The ⁶G terms of g¹³ with Coulomb repulsion on a sphere: a test of Hund's second rule by pair counting

13 electrons occupy the 18 states of one l = 4 shell, without spin–orbit coupling. With n_λ the number of pairs of orbital angular momentum λ,
H = 100 n₀ + 17 n₁ + 20 n₂ − 7 n₃ − n₄ − 17 n₅ − 6 n₆ − 18 n₇ + 20 n₈,
scaled and rounded from Coulomb repulsion on a sphere's surface, less its monopole part. Bound E, the lowest of the two ⁶G terms, and compare it with the term that Hund's rules pick.

Bounds are rounded outwards (lower ones down, upper ones up), the certificate's collected terms down, and the distance to Hund's term up. Gaps and percentages come from the printed numbers.

Hund's term ⁶N occurs once and contains the determinant with m = 4, …, −4 up and m = 4, 3, 2, 1 down. That has n₀ = 4/9, n₁ = 13/3, n₂ = 20/9, n₃ ≈ 10.62, n₄ = 4, n₅ ≈ 17.57, n₆ = 52/9, n₇ ≈ 25.48 and n₈ = 68/9, so, from the unrounded numbers, E(⁶N) ≈ −556.65.

Minimizing ⟨H⟩ over mean n_λ ≥ 0, under conditions that every state obeys, bounds E from below. Of the 78 pairs, spin 5/2 makes Y = n₁ + n₃ + n₅ + n₇ = S(S + 1)/2 + 3·13·11/8 = 58 triplets. L = 4 fixes X = 2 n₁ + 6 n₂ + 12 n₃ + 20 n₄ + 30 n₅ + 42 n₆ + 56 n₇ + 72 n₈ at 20 + 13·11·20 = 2880. So E ≥ −1117.6, at n₅ = 604/13, n₆ = 20 and n₇ = 150/13. The squares of the charge and spin multipoles of rank k ≤ 8 can't be negative: G_k = 13 + 2 Σ R_k n_λ ≥ 0 and G′_k = 39 + 2 (Σ_(λ odd) − 3 Σ_(λ even)) R_k n_λ ≥ 0, with the 6j symbol R_k = 9(−1)^λ{4 4 λ; 4 4 k}. The five holes form pairs too. In a channel of w = 2λ + 1 (singlet) or 3(2λ + 1) (triplet) states, reordering the operators counts h_λ = n_λ + w(1 − 2·13/18) ≥ 0 of them, so n₀ ≥ 4/9, n₁ ≥ 4, n₂ ≥ 20/9, n₃ ≥ 28/3, n₄ ≥ 4, n₅ ≥ 44/3, n₆ ≥ 52/9, n₇ ≥ 20 and n₈ ≥ 68/9. With v particles unpaired (the seniority), the quasi-spin Casimir gives n₀ = (13 − v)(7 − v)/36. Only v = 5 occurs here, so n₀ = 4/9.

Each step imposes the violated condition that raises the bound most. Only the closest runners-up are named, and bounds come from the unrounded minima.
1. G₂ = 13 + (1540 n₀ + 1309 n₁ + 883 n₂ + 334 n₃ − 230 n₄ − 665 n₅ − 791 n₆ − 392 n₇ + 784 n₈)/770 is −53.5 there. Imposing G₂ ≥ 0 gives E ≥ −787.5, at n₃ ≈ 20.39, n₄ ≈ 17.51, n₇ ≈ 37.61 and n₈ = 179/72. In its place, n₈ ≥ 68/9 would give −912.4, n₁ ≥ 4 would give −985.9 and G′₆ (which was −27) would give −995.5.
2. G₄ = 13 + (2002 n₀ + 1001 n₁ − 299 n₂ − 949 n₃ − 467 n₄ + 581 n₅ + 721 n₆ − 784 n₇ + 196 n₈)/1001 is −43.5 there. Imposing G₄ ≥ 0 gives E ≥ −627.5, at n₁ ≈ 11.02, n₃ ≈ 13.66, n₅ ≈ 0.450, n₆ = 20 and n₇ ≈ 32.87. In its place, n₅ ≥ 44/3 would give −681.2, n₈ ≥ 68/9 would give −689.5 and G′₇ (which was −24) would give −729.0.
3. Imposing n₀ ≥ 4/9 gives E ≥ −599.6, at n₀ = 4/9, n₁ ≈ 10.44, n₃ ≈ 13.74, n₅ ≈ 0.810, n₆ = 176/9 and n₇ ≈ 33.01. In its place, n₅ ≥ 44/3 would give −610.6.
4. Imposing n₅ ≥ 44/3 gives E ≥ −583.2, at n₀ = 4/9, n₁ ≈ 2.72, n₃ ≈ 20.29, n₅ = 44/3, n₆ ≈ 11.84, n₇ ≈ 20.32 and n₈ ≈ 7.72. In its place, n₈ ≥ 68/9 would give −583.6.
5. Imposing n₂ ≥ 20/9 gives E ≥ −579.7, at n₀ = 4/9, n₁ ≈ 3.27, n₂ = 20/9, n₃ ≈ 16.86, n₅ = 44/3, n₆ ≈ 10.99, n₇ ≈ 23.20 and n₈ ≈ 6.35. In its place, G₈ (which was −1.5) would give −581.5.
6. Imposing n₈ ≥ 68/9 gives E ≥ −577.1, at n₀ = 4/9, n₁ ≈ 2.06, n₂ = 20/9, n₃ ≈ 17.89, n₅ ≈ 16.84, n₆ = 88/9, n₇ ≈ 21.22 and n₈ = 68/9. In its place, n₄ ≥ 4 would give −578.8.
7. Imposing n₁ ≥ 4 gives E ≥ −567.7, at n₀ = 4/9, n₁ = 4, n₂ = 20/9, n₃ ≈ 7.66, n₄ = 88/9, n₅ ≈ 21.84, n₇ ≈ 24.50 and n₈ = 68/9. In its place, G₇ (which was −8.8) would give −572.9.
8. Imposing n₆ ≥ 52/9 gives E ≥ −555.9, at n₀ = 4/9, n₁ = 4, n₂ = 20/9, n₃ ≈ 11.51, n₄ = 4, n₅ ≈ 20.21, n₆ = 52/9, n₇ ≈ 22.28 and n₈ = 68/9. In its place, G₅ (which was −10) would give −558.0.
Now all 25 hold. For a certificate, subtract the conditions with rounded multipliers, collect terms, and give all 78 pairs the lowest coefficient:
H ≥ H − 6.033 G₂ − 84.72 h₀ − 10.59 h₂ − 19.33 h₈ − 15.15 h₁ − 2.051 h₆ + 11.38 (Y − 58) + 0.1207 (X − 2880)
≥ −806.400 + 3.214 n₀ + 3.215 n₁ + 3.215 n₂ + 3.211 n₃ + 3.216 n₄ + 3.211 n₅ + 3.215 n₆ + 3.210 n₇ + 3.217 n₈
≥ −806.400 + 78·3.210 ≥ −556.1. The unrounded certificate, which isn't printed, proves the stronger −555.9.

The best ⁶G vector in 8 determinants, with n_λ ≈ 0.44, 4.40, 2.22, 11.79, 4.00, 18.91, 5.78, 22.90, 7.56, gives E ≤ −540.1. Its excess of 16.0 over −556.1 comes from the certificate's terms (multiplier times value in the unrounded state), led by 6.033·1.60 for G₂ (60%) and 15.15·0.397 for h₁ (38%). The linear program (7 ms) leaves a gap of 95% of 16.6, that vector's distance to ⁶N. For O cubic in the fermion operators, O†O + OO† ≥ 0 has no three-body part. These T1 and T2 conditions (0.1 s) raise the bound to −545.9 (gap 35%).
So 10.7 ≤ E − E(⁶N) ≤ 16.6, with the lower bound from the run with T1 and T2, whose own certificate isn't printed. The ⁶G terms obey Hund's second rule, as is proved from step 8 on.

Lower and upper bounds on the lowest term of each of these types, measured from ⁶N:
term | how many | linear program | + T1, T2 | at most
⁶S | 1 | 3.2 | 14.5 | 49.6
⁶D | 2 | 2.4 | 13.1 | 20.5
⁶F | 1 | 1.7 | 12.1 | 39.9
⁶G | 2 | 0.7 | 10.7 | 16.6
⁶H | 1 | −0.5 | 9.0 | 34.2
⁶I | 2 | −1.9 | 7.0 | 23.4
⁶K | 1 | −3.6 | 4.7 | 12.6
⁶L | 1 | −5.5 | 2.1 | 24.6